A one-dimensional cluster A₄B with contact forces

The real line holds four bosons A of mass 1 and one particle B of mass 2. H = Σpᵢ²/2mᵢ + Σgᵢⱼδ(xᵢ − xⱼ) over ten pairs (ħ = 1), where g(AA) = −3 and g(AB) = −1. Is A₄B stable, and where is the bottom E of its spectrum?

Decimal bounds, including those on the margin of stability, are rounded outwards (lower ones down, upper ones up). Percentages come from the printed bounds.

A pair of reduced mass μ has the cusp exp(−κ|x|), with κ = −μg: κ(AA) = 3 × 1/2 = 3/2 and κ(AB) = 1 × 2/3 = 2/3. So A₂ is bound at −½ × 3/2 × 3 = −9/4 and AB is bound at −½ × 2/3 × 1 = −1/3.

Hall–Post: the internal kinetic energy is the sum of the pairs' relative ones with weights (mᵢ + mⱼ)/6, and each weight divides that pair's energy. That gives E ≥ −6 × (9/4)/(1/3) − 4 × (1/3)/(1/2) = −259/6 ≥ −43.1667.

Barta: E is at least the least Hψ/ψ of any positive ψ. The product ψ of the ten cusps cancels every δ, and decays in each gap at the rate a = Σκ of the pairs spanning it. With vᵢ = −∂ᵢ ln ψ/mᵢ, the three orderings up to reflection have
ordering | a | v | Hψ/ψ = −Σ½mv² | probability
AAAAB | 31/6, 22/3, 13/2, 8/3 | −31/6, −13/6, 5/6, 23/6, 4/3 | −961/72 − 169/72 − 25/72 − 529/72 − 16/9 = −151/6 | 341/595
AAABA | 31/6, 22/3, 13/2, 31/6 | −31/6, −13/6, 5/6, 2/3, 31/6 | −961/72 − 169/72 − 25/72 − 4/9 − 961/72 = −179/6 | 176/595
AABAA | 31/6, 22/3, 22/3, 31/6 | −31/6, −13/6, 0, 13/6, 31/6 | −961/72 − 169/72 − 169/72 − 961/72 = −565/18 | 78/595
The least value, in AABAA, proves E ≥ −565/18 ≥ −31.3889. The probabilities go as 1/Πa, halved for AABAA with no separate mirror image, and averaging gives E ≤ −2791/102 ≤ −27.3627.

The v need not be a gradient. Squaring ∂ᵢ + mᵢvᵢ proves E ≥ −max Σ½mv² whenever the separation speeds of two neighbours, before and after their exchange, add up to at least −2g: 6 for AA and 2 for AB. The optimum rounds to this, with v reversed and negated in mirror images.
ordering | v | Σ½mv²
AAAAB | −5.43, −2.43, 0.57, 3.57, 1.86 | 27.6894
AAABA | −5.17, −2.17, 0.83, 0.93, 4.64 | 27.69305
AABAA | −4.9, −1.9, 0, 1.9, 4.9 | 27.62
In AAAAB, for instance, AA has 2 × 3 = 6 and AB has −1.71 + 3.71 = 2 with AAABA. Hence E ≥ −27.69305.

For an upper bound, let the rate in a gap depend freely on the two groups that it separates: a = 5.1 for A–A₃B, 3.4 for B–A₄, 7.4 for A₂–A₂B and 6.9 for AB–A₃.
ordering | probability | v | Σ½mv² | contacts Σga
AAAAB | 0.5057 | −5.1, −2.3, 0.5, 3.5, 1.7 | 24.79 | −15.3 − 22.2 − 20.7 − 3.4 = −61.6
AAABA | 0.3371 | −5.1, −2.3, 0.5, 0.9, 5.1 | 29.59 | −15.3 − 22.2 − 6.9 − 5.1 = −49.5
AABAA | 0.1572 | −5.1, −2.3, 0, 2.3, 5.1 | 31.30 | −15.3 − 7.4 − 7.4 − 15.3 = −45.4
The unrounded entries give E ≤ −27.5430, and sums of 3, 8 and 24 such functions, with identical particles told apart and then symmetrized, give −27.5837, −27.6013 and −27.6138 (13 s).

Against E ≤ −27.6138, relative gaps are 56% for Hall–Post, 14% for Barta and 0.23% for the unrounded v, whose bound is −27.6786 (10 ms). Uncertified, the optimum's multipliers (and the trial state) give probability 0.458 (0.483) to AAAAB, 0.367 (0.352) to AAABA and 0.175 (0.165) to AABAA, while ⟨δ⟩ is 2.62 (2.62) for AA and 2.04 (2.03) for AB.

The same bound on the fragments gives thresholds of −45/2 for B + A₄, at least −11.9184 for A + A₃B, −28/3 for AB + A₃ and at least −5.8039 for A₂ + A₂B. So A₄B is stable, by at least 5.1138 and at most 5.1786, against B + A₄.